Raising a lower bound a few operators at a time: 8 electrons in 6 orbitals of hydrazoic acid with its N1–H bond stretched to 1.95 Å

Hydrazoic acid (HN₃, SMILES N=[N+]=[N-], with its heavy atoms numbered from the left), with its N1–H bond stretched from 1.00 to 1.95 Å. Bond lengths in Å: N1–N2 1.19. We keep 8 electrons in 6 localized RHF/cc-pVDZ orbitals, and freeze the other 14. Filled in the mean field: 1 = σ(N1–N2), 2 = σ(N1–H), 3 = sp(N1), 4 = π(N1–N2). Empty: 5 = σ*(N1–H), 6 = σ*(N1–N2).

Let a_p and b_p remove an up and a down electron from orbital p, and E_pq = a_p†a_q + b_p†b_q. Then H = Σ h_pq E_pq + ½ Σ (pq|rs) (E_pq E_rs − δ_qr E_ps) is defined by these rounded integrals, with h_pq = h_qp and (pq|rs) = (qp|rs) = (rs|pq). Any others are set to zero. That can drop small repulsion integrals, apart from their mean field, which we add to h. With that and the rounding, this H is only a model of the active space. Energies are in millihartree.
h11 = −5070, h22 = −3168, h33 = −4282, h44 = −4009, h55 = −3116, h66 = −3640, h12 = −14, h13 = −243, h15 = 9, h16 = −385, h23 = −93, h25 = −888, h26 = −15, h35 = −90, h36 = −95, h56 = −13
(11|11) = 895, (11|22) = 393, (11|33) = 488, (11|44) = 600, (11|55) = 404, (11|66) = 802, (22|22) = 425, (22|33) = 424, (22|44) = 384, (22|55) = 453, (22|66) = 414, (33|33) = 750, (33|44) = 551, (33|55) = 460, (33|66) = 575, (44|44) = 574, (44|55) = 403, (44|66) = 609, (55|55) = 514, (55|66) = 440, (66|66) = 803
(12|12) = 22, (13|13) = 13, (14|14) = 69, (15|15) = 16, (16|16) = 178, (23|23) = 47, (24|24) = 14, (25|25) = 170, (26|26) = 17, (34|34) = 71, (35|35) = 52, (36|36) = 51, (45|45) = 14, (46|46) = 36, (56|56) = 24
(11|15) = −9, (11|16) = −31, (11|23) = −14, (11|25) = 155, (11|26) = 15, (11|36) = 79, (22|12) = 10, (22|13) = 10, (22|15) = 10, (22|16) = 55, (22|23) = 32, (22|25) = 20, (22|35) = 27, (33|12) = −9, (33|13) = 9, (33|15) = −10, (33|16) = 115, (33|25) = 171, (33|26) = −15, (33|35) = 11, (33|36) = −56, (33|56) = −27, (44|13) = 20, (44|16) = 59, (44|25) = 146, (44|35) = 13, (44|36) = 28, (55|12) = 8, (55|13) = 12, (55|15) = 10, (55|16) = 74, (55|23) = 33, (55|35) = 31, (66|16) = 26, (66|25) = 173, (66|26) = 10, (66|35) = 10, (66|36) = 48
(12|15) = 16, (12|23) = 16, (12|26) = 13, (12|35) = 18, (12|56) = 19, (13|16) = 30, (13|25) = 12, (13|36) = 12, (14|34) = 34, (14|46) = 17, (15|23) = 16, (15|26) = 14, (15|35) = 16, (15|56) = 16, (16|25) = 48, (16|36) = −19, (23|26) = 10, (23|35) = 47, (23|36) = −14, (23|56) = 14, (24|45) = 13, (25|35) = 9, (25|36) = 8, (26|35) = 11, (26|56) = 18, (34|46) = 24, (35|36) = −16, (35|56) = 14

E₀ is the lowest energy of this finite-basis H for 8 electrons with total spin 0. ⟨H⟩ is linear in the moments γ_pq = ⟨E_pq⟩ and Γ(pq|rs) = ⟨E_pq E_rs⟩ − δ_qr γ_ps, the spin-free one- and two-electron reduced density matrices (RDMs). As H is real, we can take the state to be real, with γ_pq = γ_qp and Γ(pq|rs) = Γ(rs|pq) = Γ(qp|sr). Minimizing ⟨H⟩ over all values of the moments that meet a chosen set of necessary conditions is a semidefinite program, and gives a lower bound (the variational 2-RDM method, or bootstrap).

Our operators are the excitations E_pq, the triplet excitations M_pq = √6 b_p†a_q, the singlet pairs S_pq = b_q a_p + b_p a_q, the triplet pairs T_pq = √6 a_q a_p, the hole pairs S† and T†, and c_p = √2 a_p and c†. The square roots only clear fractions. Averaging a state over all directions of its spin leaves γ and Γ unchanged, so we always do so, for trial states too. Then γ and Γ determine the averages of our operators' products. Normal ordering gives
⟨E_pq†E_rs⟩ = δ_pr γ_qs + Γ(qp|rs)
⟨M_pq†M_rs⟩ = 3δ_pr γ_qs − Γ(qp|rs) − 2Γ(qs|rp)
⟨S_pq†S_rs⟩ = Γ(pr|qs) + Γ(ps|qr)
⟨T_pq†T_rs⟩ = Γ(pr|qs) − Γ(ps|qr)
For holes, add 2δ_pq w_rs + 2δ_rs w_pq − δ_ps w_rq − δ_rq w_ps to each Γ(pq|rs), where w = δ − γ.

The N-representability conditions that we impose are:
- Sum rules, two for the number of electrons and one for the total spin: Σ γ_pp = 8, Σ_r Γ(pq|rr) = 7γ_pq and Σ_r Γ(pr|rq) = −2γ_pq.
- Box bounds: 0 ≤ γ_pp ≤ 2, 0 ≤ Γ(pp|qq) ≤ 4, and any other γ is within ±1 and Γ within ±2.
- ⟨A†A⟩ ≥ 0 for each single operator A above.
- The square O†O has ⟨O†O⟩ ≥ 0 for every real combination O of the operators in a chosen basis, so that their moment matrix ⟨A†B⟩ is positive semidefinite. It has a block for each type of operator, and the constant 1 counts as type E. Complete blocks give the P (S, T), Q (S†, T†) and G (E, M) conditions.

This H is small enough to diagonalize, so we do that first. To make a trial state, we take the main kets of the exact lowest state, and optimize and round their amplitudes. This trial state, which we don't normalize, gives an upper bound. In its kets, pq creates the singlet pair a_p†b_q† + a_q†b_p†, and pp creates a_p†b_p†.
ψ = 200|11 22 33 44⟩ − 66|11 33 44 55⟩ − 11|22 33 44 66⟩ − 6|11 22 44 55⟩ − 4|11 22 44 66⟩ − 4|11 23 44 55⟩ − 4|11 25 33 44⟩ + 4|33 44 55 66⟩ − 3|11 22 33 66⟩ − 3|13 22 44 66⟩ + 2|11 22 35 44⟩ + 2|11 22 44 56⟩ + 2|11 23 44 56⟩ − 2|11 33 44 56⟩ + 2|11 44 55 66⟩ + 2|12 33 44 56⟩ + |11 25 36 44⟩ + |13 44 55 66⟩ − |16 25 33 44⟩ + |16 33 44 55⟩
Its energy is U ≈ −19598.753, and its correlation energy, counted from its first ket, is 73. The orbitals hold 1.99, 1.80, 2.00, 2.00, 0.20 and 0.01 electrons. By the gap we mean U minus the lower bound, and by a gain or loss a rise or fall of the lower bound. We also solve with complete blocks beforehand, and use that bound and E₀ to judge our progress and decide when to stop.

We start with the operators that come nearest to annihilating ψ, those whose ⟨A†A⟩ in ψ is under 0.7 times its average over all states with this number and spin:
Block E: all but the constant, E11, E22, E33, E44, E51, E52, E53, E54, E61, E62, E63 and E64
Block M: all but M51, M52, M53, M54, M61, M62, M63 and M64
Block S: S15, S16, S25, S26, S35, S36, S45, S46, S55, S56, S66
Block S†: all but S55†, S56† and S66†
Block T: all but T12, T13, T14, T23, T24 and T34
Block T†: all but T26† and T56†
Block c: c5, c6
Block c†: all but c5† and c6†
The bound is then −21164.

At each step we look for single operators or small groups that would rule out the current minimizer, and shortlist them, mainly by cheap estimates that use ψ. We try each candidate by solving again, and keep the one that raises the bound most per operator. Those that we show or work through are picked afterwards: the winner, and a sample that favours large gains and violations. Choices are made before rounding, and ties or very near ties are broken arbitrarily. Gains, losses and computed bounds follow from the rounded gaps, so a very small gain or loss shows as zero. Moments, matrix entries, weights and other diagnostics are each rounded from unrounded values, so they can disagree in the last digits, or show as zero when small. Numbers are computed in floating point unless they are called proved. Proved bounds are rounded outwards, and the windows between them come from the printed numbers, as do percentages. By the minimizer we mean the optimal moments, taken near their analytic centre if they aren't unique.

The dual solution is a certificate: it writes ⟨H⟩ as the bound plus nonnegative terms, such as weighted squares. A term's slack is its value in ψ, so the slacks add up to the gap and show where the bound, or ψ, falls short. In a tight certificate, an operator's square can therefore have a large weight only if the operator nearly annihilates ψ. A certificate's split into squares isn't unique, so squares that we quote in different places can come from different splits.

Step 1. The gap is 1565. We try 26 candidates.
Slack in each block or other part of the certificate, leaving out any that rounds to zero: box bounds 1510, single operators 16, E 7, M 13, S 3, S† 13, T 1, T† 1, c† 1.
Terms with most slack, taking at most one from each block: 178(2 + Γ(16|16)) has 336; 170(2 + Γ(25|25)) has 239.
The off-diagonal moments that lower the minimizer's energy most, relative to ψ, are Γ(16|16) = −2 (−0.11 in ψ; coefficient 178 in ⟨H⟩, counting every term with this moment), Γ(25|25) = −2 (−0.59 in ψ; coefficient 170 in ⟨H⟩), γ36 = 1 (0.00 in ψ; coefficient −190 in ⟨H⟩) and Γ(16|25) = −2 (−0.04 in ψ; coefficient 96 in ⟨H⟩).
As a check, we then solve for each operator not yet in block E, with these gains: the constant → 6; E11 → 6; E22 → 6; E33 → 6; E44 → 6; E51 → 150; E52 → 523; E53 → 307; E54 → 28; E61 → 584; E62 → 136; E63 → 271; E64 → 74.
And for each not yet in block M: M51 → 293; M52 → 470; M53 → 315; M54 → 29; M61 → 501; M62 → 285; M63 → 307; M64 → 75.
And for each not yet in block S: S11 → 368; S12 → 113; S13 → 142; S14 → 0; S22 → 304; S23 → 105; S24 → 2; S33 → 265; S34 → 4; S44 → 98.
And for each not yet in block S†: S55† → 546; S56† → 244; S66† → 625.
And for each not yet in block T: T12 → 2; T13 → 4; T14 → 0; T23 → 6; T24 → 2; T34 → 4.
And for each not yet in block c: c1 → 0; c2 → 2; c3 → 4; c4 → 0.
The best of these is also the best of our candidates. We keep S66†, which puts a singlet pair into σ*(N1–N2). To see why S11† and S66† go together, note that S11†|22 33 44 66⟩ = S66†|11 22 33 44⟩. These kets have amplitudes −11 and 200 in ψ, so they cancel in S11† + 0.055 S66†. Its square averages to 0.00004 in ψ, against 0.012 for S11† alone. The new certificate has S66† in the square of S11† + 0.29 S33† − 0.21 S13† + 0.11 S66† + …, with weight 413, and its cross terms with S66† supply all of the coefficient 178 of Γ(16|16) in ⟨H⟩.

Step 2. The gap is 940. We try 24 candidates, and show 9.
Slack by part: box bounds 886, E 8, M 13, S† 33.
Terms with most slack: 170(2 + Γ(25|25)) has 239; 96(2 + Γ(16|25)) has 188; 52(2 + Γ(35|35)) has 101.
(a) The minimizer has Γ(15|35) = −2 (0.00 in ψ; coefficient 32 in ⟨H⟩) and Γ(25|25) = −2 (−0.59 in ψ; coefficient 170 in ⟨H⟩). For A = S13†, B = S22† and C = S55†,
⟨A†A⟩ = 2 − γ11 − γ33 + Γ(11|33) + Γ(13|31) = 0.00
⟨A†B⟩ = 2Γ(12|32) = 0.00, ⟨B†B⟩ = 4 − 4γ22 + 2Γ(22|22) = 0.00
⟨A†C⟩ = 2Γ(15|35) = −4, ⟨B†C⟩ = 2Γ(25|25) = −4, ⟨C†C⟩ = 4 − 4γ55 + 2Γ(55|55) = 3.95
So O = A + B + C has ⟨O†O⟩ = −12, against 1.6 in ψ.
Adding S55† would constrain Γ(25|25), Γ(35|35), Γ(15|35), Γ(25|35) and 3 more, whose box-bound terms have slack 239 + 101 + 64 + 37 + 62 = 503. It gains 544.
(b) The minimizer has Γ(35|36) = 2 (0.02 in ψ; coefficient −32 in ⟨H⟩), γ33 = 1.99, γ66 = 0.00, Γ(35|53) = −0.02 and Γ(36|63) = 0.00. For O = E36 − 0.6 E53,
⟨O†O⟩ = [γ66 + Γ(36|63)] + 0.36[γ33 + Γ(35|53)] − 1.2Γ(35|36) = 0.00 + 0.71 − 2.40 = −1.69, against 0.63 in ψ.
Adding E53 would constrain Γ(35|35), Γ(15|35), Γ(35|36), Γ(26|35) and 2 more, whose box-bound terms have slack 101 + 64 + 63 + 43 + 39 = 310. It gains 302.
(c) The minimizer has Γ(35|36) = 2 (0.02 in ψ; coefficient −32 in ⟨H⟩) and Γ(25|36) = −2 (0.00 in ψ; coefficient 16 in ⟨H⟩). For A = M26, B = M36 and C = M53,
⟨A†A⟩ = 3γ66 − 2Γ(22|66) − Γ(26|62) = 0.00
⟨A†B⟩ = −2Γ(23|66) − Γ(26|63) = 0.00, ⟨B†B⟩ = 3γ66 − 2Γ(33|66) − Γ(36|63) = 0.00
⟨A†C⟩ = −2Γ(25|36) − Γ(26|35) = 6, ⟨B†C⟩ = −3Γ(35|36) = −6, ⟨C†C⟩ = 3γ33 − 2Γ(33|55) − Γ(35|53) = 5.93
So O = A − B − C has ⟨O†O⟩ = −18, against 5.2 in ψ.
Adding M53 would constrain Γ(35|35), Γ(15|35), Γ(35|36), Γ(26|35) and 3 more, whose box-bound terms have slack 101 + 64 + 63 + 43 + 71 = 342. It gains 309.
Gains from other candidates: E51 → 148; E52 → 515; E63 → 93; M52 → 458; S12 → 107; S22 → 260.
We keep S55†, which puts a singlet pair into σ*(N1–H). Note that S22†|11 33 44 55⟩ = S55†|11 22 33 44⟩. These kets have amplitudes −66 and 200 in ψ, so they cancel in S22† + 0.33 S55†. Its square averages to 0.0010 in ψ, against 0.39 for S22† alone. The new certificate has S55† in the square of S22† + 0.36 S55† + 0.31 S33† + 0.19 S16† + …, with weight 117, and its cross terms with S55† supply all of the coefficient 170 of Γ(25|25) in ⟨H⟩.

Step 3. The gap is 396. We try 26 candidates, and show 9.
Terms with most slack: 96(2 + Γ(16|25)) has 188; 32(2 − Γ(35|36)) has 63.
(a) The minimizer has Γ(25|36) = −2 (0.00 in ψ; coefficient 16 in ⟨H⟩), γ22 = 1.78, γ66 = 0.01, Γ(25|52) = −0.02 and Γ(36|63) = −0.01. For O = E36 + 0.7 E52,
⟨O†O⟩ = [γ66 + Γ(36|63)] + 0.49[γ22 + Γ(25|52)] + 1.4Γ(25|36) = 0.00 + 0.86 − 2.80 = −1.94, against 0.88 in ψ.
Adding E52 would constrain Γ(16|25) and Γ(25|36), whose box-bound terms have slack 188 + 32 = 220. It gains 217.
(b) The minimizer has Γ(16|25) = −2 (−0.04 in ψ; coefficient 96 in ⟨H⟩), Γ(15|26) = −2 (−0.01 in ψ; coefficient 28 in ⟨H⟩), γ55 = 0.24, Γ(11|55) = 0.46, Γ(15|51) = −0.23, Γ(22|66) = 0.01 and Γ(26|62) = −0.01. For O = M15 − 0.7 M62,
⟨O†O⟩ = [3γ55 − 2Γ(11|55) − Γ(15|51)] + 0.49[3γ22 − 2Γ(22|66) − Γ(26|62)] + 1.4[Γ(15|26) + 2Γ(16|25)] = 0.03 + 2.61 − 8.40 = −5.76, against 2.5 in ψ.
Adding M62 would constrain Γ(16|25), Γ(15|26), Γ(26|35) and Γ(25|36), whose box-bound terms have slack 188 + 56 + 43 + 32 = 319. It gains 231.
(c) The minimizer has Γ(25|36) = −2 (0.00 in ψ; coefficient 16 in ⟨H⟩) and Γ(15|26) = −2 (−0.01 in ψ; coefficient 28 in ⟨H⟩). For A = S56†, B = S12† and C = S23†,
⟨A†A⟩ = 2 − γ55 − γ66 + Γ(55|66) + Γ(56|65) = 1.76
⟨A†B⟩ = Γ(15|26) + Γ(16|25) = −4, ⟨B†B⟩ = 2 − γ11 − γ22 + Γ(11|22) + Γ(12|21) = 0.00
⟨A†C⟩ = Γ(25|36) + Γ(26|35) = −4, ⟨B†C⟩ = −γ13 + Γ(12|23) + Γ(13|22) = 0.00, ⟨C†C⟩ = 2 − γ22 − γ33 + Γ(22|33) + Γ(23|32) = 0.00
So O = A + 0.8B + 0.8C has ⟨O†O⟩ = −11, against 1.7 in ψ.
Adding S56† would constrain Γ(16|25), Γ(35|36), Γ(15|26), Γ(26|35) and Γ(25|36), whose box-bound terms have slack 188 + 63 + 56 + 43 + 32 = 382. It gains 238.
Gains from other candidates: E51 → 53; E53 → 105; M52 → 147; M53 → 109; S12 → 107; S33 → 61.
We keep S56†, which puts a singlet pair into σ*(N1–H) and σ*(N1–N2).

Step 4. The gap is 158.2. We try 26 candidates, and show 10.
Terms with most slack: 68(2 + Γ(16|25)) has 133.
(a) The minimizer has Γ(26|35) = −2 (−0.03 in ψ; coefficient 22 in ⟨H⟩), γ22 = 1.78, γ55 = 0.24, Γ(26|62) = −0.01 and Γ(35|53) = −0.22. For O = E35 + 0.7 E62,
⟨O†O⟩ = [γ55 + Γ(35|53)] + 0.49[γ22 + Γ(26|62)] + 1.4Γ(26|35) = 0.02 + 0.87 − 2.80 = −1.91, against 0.84 in ψ.
Adding E62 would constrain Γ(26|35), whose box-bound term has slack 12. It gains 126.1.
(b) The minimizer has Γ(25|36) = 1.98 (0.00 in ψ; coefficient 16 in ⟨H⟩) and Γ(26|35) = −2 (−0.03 in ψ; coefficient 22 in ⟨H⟩). For A = T23† and B = T56†,
⟨A†A⟩ = 6 − 3γ22 − 3γ33 + Γ(22|33) − Γ(23|32) = 0.00
⟨A†B⟩ = Γ(25|36) − Γ(26|35) = 3.98, ⟨B†B⟩ = 6 − 3γ55 − 3γ66 + Γ(55|66) − Γ(56|65) = 5.27
So O = A − 0.5B has ⟨O†O⟩ = −2.7, against 1.3 in ψ.
Adding T56† would constrain Γ(16|25) and Γ(26|35), whose box-bound terms have slack 133 + 12 = 145. It gains 129.0.
(c) The minimizer has Γ(16|25) = −2 (−0.04 in ψ; coefficient 96 in ⟨H⟩), γ66 = 0.01, Γ(16|61) = 0.00 and Γ(25|52) = −0.02. For O = E16 + 0.7 E52,
⟨O†O⟩ = [γ66 + Γ(16|61)] + 0.49[γ22 + Γ(25|52)] + 1.4Γ(16|25) = 0.01 + 0.86 − 2.80 = −1.93, against 0.84 in ψ.
Adding E52 would constrain Γ(16|25), whose box-bound term has slack 133. It gains 144.7.
Gains from other candidates: E51 → 114.4; E61 → 93.3; M51 → 87.6; M62 → 95.5; M63 → 2.3; T12 → 116.1; T23 → 11.1.
We keep E52, which moves an electron from σ(N1–H) to σ*(N1–H). Note that E25|11 33 44 55⟩ = E52|11 22 33 44⟩. These kets have amplitudes −66 and 200 in ψ, so they cancel in E25 + 0.33 E52. Its square averages to 0.0035 in ψ, against 0.20 for E25 alone. The new certificate has E52 in the square of E16 + 0.44 E25 − 0.25 E12 + 0.22 E52 + …, with weight 151, and its cross terms with E52 supply 68 of the coefficient 96 of Γ(16|25) in ⟨H⟩.

If a square averages to −v at the minimizer, forcing it up to zero should raise the bound by about kv²/2, where k is its stiffness. A new operator often gains more than that, since it allows other squares too. One extra solve gives the stiffness of every square: 1/k = gᵀ(∇²Φ)⁻¹g, where g is the gradient of that average with respect to the independent moments, and Φ = −μ Σ log det is the interior-point solver's barrier, summed over the blocks and scalar inequalities, at the central path's point with μ = gap/200. These estimates can be a poor guide, so we leave them out at steps where box bounds account for much of the gap, and out of a step's table, or its set of worked examples, if that has an estimate far above the gap.

Step 5. The gap is 13.46. We try 29 candidates, and show 10.
The minimizer has γ26 = 0.008 (0.000 in ψ; coefficient −30 in ⟨H⟩). For A = T23†, B = T15†, C = T36† and D = T56†,
⟨A†A⟩ = 6 − 3γ22 − 3γ33 + Γ(22|33) − Γ(23|32) = 0.00143
⟨A†B⟩ = Γ(12|53) − Γ(13|52) = −0.0009, ⟨B†B⟩ = 6 − 3γ11 − 3γ55 + Γ(11|55) − Γ(15|51) = 0.028
⟨A†C⟩ = 3γ26 + Γ(23|36) − Γ(26|33) = 0.0018, ⟨B†C⟩ = Γ(13|56) − Γ(16|53) = 0.008, ⟨C†C⟩ = 6 − 3γ33 − 3γ66 + Γ(33|66) − Γ(36|63) = 0.030
⟨A†D⟩ = Γ(25|36) − Γ(26|35) = 0.098, ⟨B†D⟩ = 3γ16 + Γ(15|56) − Γ(16|55) = 0.07, ⟨C†D⟩ = −3γ35 + Γ(35|66) − Γ(36|65) = −0.06, ⟨D†D⟩ = 6 − 3γ55 − 3γ66 + Γ(55|66) − Γ(56|65) = 5.34
So O = A + 0.1B − 0.1C − 0.02D has ⟨O†O⟩ = −0.0010, against 0.0020 in ψ.
Adding T56† would give the enlarged matrix the lowest eigenvalue −0.0015, whose eigenvector's square has stiffness 46, which suggests a gain of less than 0.01. It gains 0.02.
Other candidates:
add | lowest eigenvector of the enlarged matrix | eigenvalue −v | eigenvector's square in ψ | k | kv²/2 | gain
E11 | 0.6 E16 − 0.5 E25 + 0.4 E26 − 0.021 E11 + … | −0.0013 | 0.0089 | 18000 | 0.02 | 0.06
E61 | 0.8 E16 + 0.5 E25 − 0.2 E36 + 0.1 E61 + … | −0.022 | 0.010 | 160 | 0.04 | 4.61
M52 | 0.7 M25 + 0.5 M36 − 0.3 M26 − 0.2 M52 + … | −0.034 | 0.0092 | 300 | 0.17 | 0.51
M61 | 0.8 M16 − 0.5 M36 + 0.2 M66 − 0.08 M61 + … | −0.010 | 0.012 | 200 | 0.01 | 0.26
S11 | 0.9 S66 − 0.3 S16 + 0.3 S25 + 0.08 S11 + … | −0.015 | 0.0079 | 3200 | 0.36 | 0.59
S11, S22, S33 | 0.8 S66 + 0.5 S55 + 0.2 S22 − 0.1 S56 + … | −0.060 | 0.0093 | 380 | 0.68 | 1.99
S22 | 0.7 S66 + 0.6 S55 + 0.2 S22 − 0.2 S56 + … | −0.029 | 0.014 | 340 | 0.14 | 0.21
T12 | 0.9 T16 + 0.3 T56 − 0.3 T26 − 0.023 T12 + … | −0.0014 | 0.013 | 3200 | <0.01 | 0.01
T26† | 0.8 T25† + 0.4 T15† + 0.3 T35† + 0.1 T26† + … | −0.0050 | 0.0042 | 8000 | 0.10 | 0.32
We keep E61, which moves an electron from σ(N1–N2) to σ*(N1–N2). Note that E16|22 33 44 66⟩ = E61|11 22 33 44⟩. These kets have amplitudes −11 and 200 in ψ, so they cancel in E16 + 0.055 E61. Its square averages to 0.0013 in ψ, against 0.0074 for E16 alone. The new certificate has E61 in the square of E16 − 0.15 E36 + 0.09 E31 + 0.08 E61 + …, with weight 506, and its cross terms with E61 supply 78 of the coefficient 178 of Γ(16|16) in ⟨H⟩.

Step 6. The gap is 8.85. We try 30 candidates, and show 9.
Slack by part: E 2.0, M 2.2, S 0.1, S† 4.0, T 0.2, T† 0.4.
Terms with most slack: the square of S33† + 0.95 S11† + 0.78 S44† + 0.52 S22† + … with weight 87 has 2.5; the square of M56 − 0.74 M26 + 0.24 M33 − 0.22 M12 + … with weight 65 has 1.7; the square of E16 − 0.35 E36 + 0.17 E31 − 0.12 E66 + … with weight 387 has 1.1.
add | eigenvector | −v | in ψ | k | kv²/2 | gain
E22 | 0.6 E25 − 0.5 E26 − 0.5 E16 + 0.019 E22 + … | −0.0012 | 0.0032 | 40000 | 0.03 | 0.08
E53 | 0.6 E26 − 0.5 E36 − 0.3 E25 + 0.05 E53 + … | −0.0032 | 0.0024 | 19000 | 0.10 | 0.29
E63 | 0.8 E36 − 0.5 E16 + 0.2 E15 + 0.06 E63 + … | −0.0066 | 0.0036 | 27000 | 0.59 | 1.35
M52 | 0.6 M25 + 0.5 M36 − 0.3 M26 − 0.2 M52 + … | −0.019 | 0.0069 | 410 | 0.07 | 0.29
M61, M63 | 0.7 M36 − 0.5 M16 − 0.2 M35 + 0.2 M55 + … | −0.022 | 0.011 | 1700 | 0.41 | 0.78
S11, S22, S33 | 0.8 S66 + 0.5 S55 + 0.2 S22 − 0.1 S56 + … | −0.056 | 0.0079 | 370 | 0.58 | 1.45
S22 | 0.7 S66 + 0.6 S55 + 0.2 S22 − 0.1 S56 + … | −0.031 | 0.015 | 330 | 0.16 | 0.20
S33 | 0.8 S66 + 0.5 S25 + 0.3 S36 + 0.04 S33 + … | −0.0051 | 0.012 | 2300 | 0.03 | 0.06
T26† | 0.8 T25† + 0.5 T35† + 0.3 T15† + 0.09 T26† + … | −0.0037 | 0.0018 | 19000 | 0.13 | 0.31
We keep E63, which moves an electron from sp(N1) to σ*(N1–N2).

Step 7. The gap is 7.50. We try 30 candidates, and show 8.
add | eigenvector | −v | in ψ | k | kv²/2 | gain
E11, E22 | 0.5 E66 + 0.4 E25 − 0.4 E55 + 0.4 E11 + … | −0.0066 | 0.0028 | 21000 | 0.46 | 0.92
E11, E22, E33 | 0.6 E66 + 0.4 E11 + 0.4 E25 − 0.3 E55 + … | −0.0073 | 0.0026 | 24000 | 0.64 | 1.39
E64 | E46 − 0.1 E45 + 0.04 E64 − 0.04 E43 + … | −0.0033 | 0.0016 | 32000 | 0.17 | 0.31
M52 | 0.6 M25 + 0.6 M36 − 0.3 M26 − 0.2 M52 + … | −0.016 | 0.0067 | 380 | 0.05 | 0.19
S11, S22, S33 | 0.8 S66 + 0.5 S55 + 0.2 S22 − 0.09 S56 + … | −0.055 | 0.0061 | 370 | 0.56 | 1.35
S11, S22, S33, S44 | 0.8 S66 + 0.5 S55 + 0.2 S22 − 0.08 S56 + … | −0.060 | 0.0082 | 380 | 0.68 | 2.05
S22 | 0.7 S66 + 0.6 S55 + 0.2 S22 − 0.1 S56 + … | −0.035 | 0.016 | 340 | 0.21 | 0.26
T26† | 0.9 T25† + 0.4 T35† + 0.3 T15† + 0.09 T26† + … | −0.0036 | 0.0018 | 17000 | 0.11 | 0.27
We keep S11, S22, S33 and S44.

Step 8. The gap is 5.45. We try 29 candidates, and show 8.
Slack by part: E 1.5, M 0.9, S 0.9, S† 1.7, T 0.1, T† 0.4.
Terms with most slack: the square of S12† + 0.59 S23† + 0.34 S15† − 0.32 S33† + … with weight 146 has 0.8; the square of E56 − 0.48 E16 + 0.35 E26 − 0.31 E12 + … with weight 77 has 0.8.
add | eigenvector | −v | in ψ | k | kv²/2 | gain
E11, E22 | 0.5 E25 + 0.5 E66 − 0.3 E55 + 0.3 E11 + … | −0.0051 | 0.0019 | 60000 | 0.78 | 1.20
E33 | 0.6 E16 − 0.6 E25 − 0.4 E36 − 0.023 E33 + … | −0.0015 | 0.0027 | 30000 | 0.03 | 0.05
M52 | 0.6 M25 + 0.5 M55 + 0.4 M16 − 0.2 M52 + … | −0.012 | 0.0079 | 930 | 0.07 | 0.25
M52, M61 | 0.7 M16 + 0.6 M25 + 0.3 M55 − 0.2 M52 + … | −0.026 | 0.0047 | 310 | 0.10 | 0.39
M64 | M46 − 0.2 M43 − 0.04 M34 − 0.03 M64 + … | −0.0025 | 0.0010 | 6300 | 0.02 | 0.04
S13 | S66 − 0.2 S16 + 0.2 S25 − 0.04 S13 + … | −0.0032 | 0.0020 | 58000 | 0.30 | 0.43
T12 | 0.9 T16 − 0.4 T36 − 0.08 T26 − 0.011 T12 + … | −0.00055 | 0.0062 | 11000 | <0.01 | 0.00
T26† | 0.7 T25† + 0.5 T35† + 0.3 T15† + 0.1 T26† + … | −0.0047 | 0.0020 | 16000 | 0.18 | 0.36
We keep E11 and E22. The sum E11 + E66 counts the electrons in σ(N1–N2) and σ*(N1–N2) together, and that number fluctuates much less than its parts: its variance is 0.0037 in ψ, against 0.013 for E11 alone. The new certificate has E11 in the square of E25 + 0.76 E66 + 0.58 E11 + 0.34 E52 + …, with weight 100, and its cross terms with E11 supply 157 of the coefficient 310 of Γ(11|25) in ⟨H⟩.

Step 9. The gap is 4.25. We try 21 candidates, and show 7.
add | eigenvector | −v | in ψ | k | kv²/2 | gain
E53 | 0.7 E36 − 0.4 E35 + 0.4 E25 − 0.04 E53 + … | −0.0016 | 0.0010 | 55000 | 0.07 | 0.12
M51 | 0.7 M55 − 0.6 M11 + 0.3 M56 + 0.014 M51 + … | −0.00063 | 0.0048 | 2300 | <0.01 | 0.00
M52 | 0.7 M25 + 0.5 M16 + 0.2 M55 − 0.2 M52 + … | −0.013 | 0.0088 | 640 | 0.05 | 0.13
M52, M61 | 0.7 M16 + 0.6 M25 − 0.2 M52 + 0.1 M35 + … | −0.033 | 0.0047 | 240 | 0.13 | 0.32
M62 | 0.6 M66 − 0.5 M22 − 0.3 M32 − 0.015 M62 + … | −0.00071 | 0.0050 | 10000 | <0.01 | 0.01
S13 | S66 − 0.1 S56 − 0.1 S16 − 0.03 S13 + … | −0.0022 | 0.0013 | 81000 | 0.20 | 0.28
T26† | 0.8 T25† + 0.4 T35† + 0.3 T15† + 0.09 T26† + … | −0.0026 | 0.0013 | 20000 | 0.07 | 0.14
We keep S13, which takes a singlet pair from σ(N1–N2) and sp(N1).

Step 10. The gap is 3.97. We try 21 candidates, and show 7.
(a) The minimizer has Γ(15|26) = −0.06 (−0.01 in ψ; coefficient 28 in ⟨H⟩). For A = M16, B = M25, C = M52 and D = M61,
⟨A†A⟩ = 3γ66 − 2Γ(11|66) − Γ(16|61) = 0.026
⟨A†B⟩ = −2Γ(12|56) − Γ(16|52) = 0.034, ⟨B†B⟩ = 3γ55 − 2Γ(22|55) − Γ(25|52) = 0.600
⟨A†C⟩ = −2Γ(15|26) − Γ(16|25) = 0.179, ⟨B†C⟩ = −3Γ(25|25) = 1.782, ⟨C†C⟩ = 3γ22 − 2Γ(22|55) − Γ(25|52) = 5.37
⟨A†D⟩ = −3Γ(16|16) = 0.37, ⟨B†D⟩ = −2Γ(15|26) − Γ(16|25) = 0.18, ⟨C†D⟩ = −2Γ(12|56) − Γ(16|52) = 0.03, ⟨D†D⟩ = 3γ11 − 2Γ(11|66) − Γ(16|61) = 5.96
So O = A + 0.9B − 0.3C − 0.1D has ⟨O†O⟩ = −0.058, against 0.012 in ψ.
Adding M52 and M61 would give eigenvalue −0.035 and stiffness 260, so we expect 0.16. They gain 0.41, and separately they gain 0.18 and 0.08.
(b) The minimizer has Γ(15|26) = −0.06 (−0.01 in ψ; coefficient 28 in ⟨H⟩). For A = M25, B = M16 and C = M52,
⟨A†A⟩ = 3γ55 − 2Γ(22|55) − Γ(25|52) = 0.600
⟨A†B⟩ = −2Γ(12|56) − Γ(16|52) = 0.034, ⟨B†B⟩ = 3γ66 − 2Γ(11|66) − Γ(16|61) = 0.026
⟨A†C⟩ = −3Γ(25|25) = 1.782, ⟨B†C⟩ = −2Γ(15|26) − Γ(16|25) = 0.179, ⟨C†C⟩ = 3γ22 − 2Γ(22|55) − Γ(25|52) = 5.37
So O = A + 0.8B − 0.36C has ⟨O†O⟩ = −0.019, against 0.023 in ψ.
Adding M52 would give eigenvalue −0.015 and stiffness 590, so we expect 0.07. It gains 0.18.
Gains from other candidates: E53 → 0.11; E62 → 0.04; M53 → 0.03; S12 → 0.08; T26† → 0.10.
We keep M52 and M61. Note that M16|22 33 44 66⟩ = −M61|11 22 33 44⟩. These kets have amplitudes −11 and 200 in ψ, so they cancel in M16 − 0.055 M61. Its square averages to 0.0019 in ψ, against 0.020 for M16 alone.

Step 11. The gap is 3.56. We try 19 candidates, and show 6.
Terms with most slack: the square of E56 − 0.38 E12 + 0.34 E31 + 0.33 E66 + … with weight 74 has 0.8; the square of M66 + 0.53 M11 + 0.26 M55 − 0.22 M13 + … with weight 178 has 0.39; the square of S12† + 0.76 S23† − 0.7 S33† + 0.28 S11† + … with weight 101 has 0.38.
Off the diagonal, the energy is lowered most by γ16 = 0.002 (−0.002 in ψ; coefficient −770 in ⟨H⟩), Γ(25|33) = −0.054 (−0.048 in ψ; coefficient 342 in ⟨H⟩) and Γ(16|16) = −0.121 (−0.110 in ψ; coefficient 178 in ⟨H⟩).
add | eigenvector | −v | in ψ | k | kv²/2 | gain
1 | 0.4 E36 + 0.4 E11 + 0.3 E66 − 0.5 + … | −0.00032 | 0.0011 | 330000 | 0.02 | 0.06
E33 | 0.4 E11 − 0.4 E16 + 0.4 E66 − 0.2 E33 + … | −0.00090 | 0.0018 | 140000 | 0.06 | 0.15
E53 | 0.6 E36 + 0.4 E25 − 0.4 E35 − 0.04 E53 + … | −0.0017 | 0.0013 | 46000 | 0.07 | 0.11
M53, M63 | 0.7 M36 − 0.4 M35 − 0.3 M16 + 0.3 M25 + … | −0.0058 | 0.0020 | 3300 | 0.06 | 0.12
S12 | 0.9 S56 + 0.3 S66 + 0.2 S26 + 0.05 S12 + … | −0.0017 | 0.0032 | 14000 | 0.02 | 0.03
T26† | 0.8 T25† + 0.5 T35† + 0.2 T36† + 0.08 T26† + … | −0.0023 | 0.0012 | 21000 | 0.06 | 0.08
We keep E33, which counts the electrons in sp(N1).

With 16 operators added, the bound is −19602.16 and the gap is 3.41. We stop here, because little is left to gain in this way.

To judge what completing one block would gain, we can add up kv²/2 over the negative eigenvectors that it would have at the last minimizer:
block | lowest eigenvalue | Σ kv²/2 | gain
E | −0.0018 | 0.09 | 0.19
M | −0.0072 | 0.11 | 0.24
S | −0.0026 | 0.05 | 0.08
T | 0.0045 | 0 | 0.00
T† | −0.0022 | 0.03 | 0.06
Completing every block, which gives all of P, Q and G, would leave a gap of 2.920. Adding the T1 and T2 conditions as well, ⟨O†O + OO†⟩ ≥ 0 for every cubic O, would leave 0.473.

The sum-of-squares certificate for the conditions that we chose, rounded to rational numbers and verified in exact arithmetic, proves E₀ ≥ −19602.17. These are some of its main squares:
weight | operator | slack
644 | E16 − 0.16 E36 + 0.07 E25 + 0.06 E61 + … | 0.19
191 | S33† + 0.48 S13† − 0.2 S23† − 0.17 S36† + … | 0.25
188 | S66 − 0.09 S56 − 0.09 S26 + 0.06 S11 + … | 0.20
70 | S22† − 0.41 S25† + 0.34 S55† + 0.13 S36† + … | 0.03
60 | E66 + 0.98 E11 + 0.79 E25 − 0.78 E22 + … | 0.35
8.0 | M55 + 0.99 M25 + 0.36 M32 − 0.3 M52 + … | 0.07
Since E16 puts an electron into the nearly full σ(N1–N2), it nearly annihilates ψ, and its square averages to only 0.0074 there.

With the trial state, we have proved −19602.17 ≤ E₀ ≤ −19598.75, a window of 3.42, or 4.7% of ψ's correlation energy. Our earlier diagonalization gave E₀ ≈ −19599.22, so the lower bound is off by 2.95 and the upper by 0.47.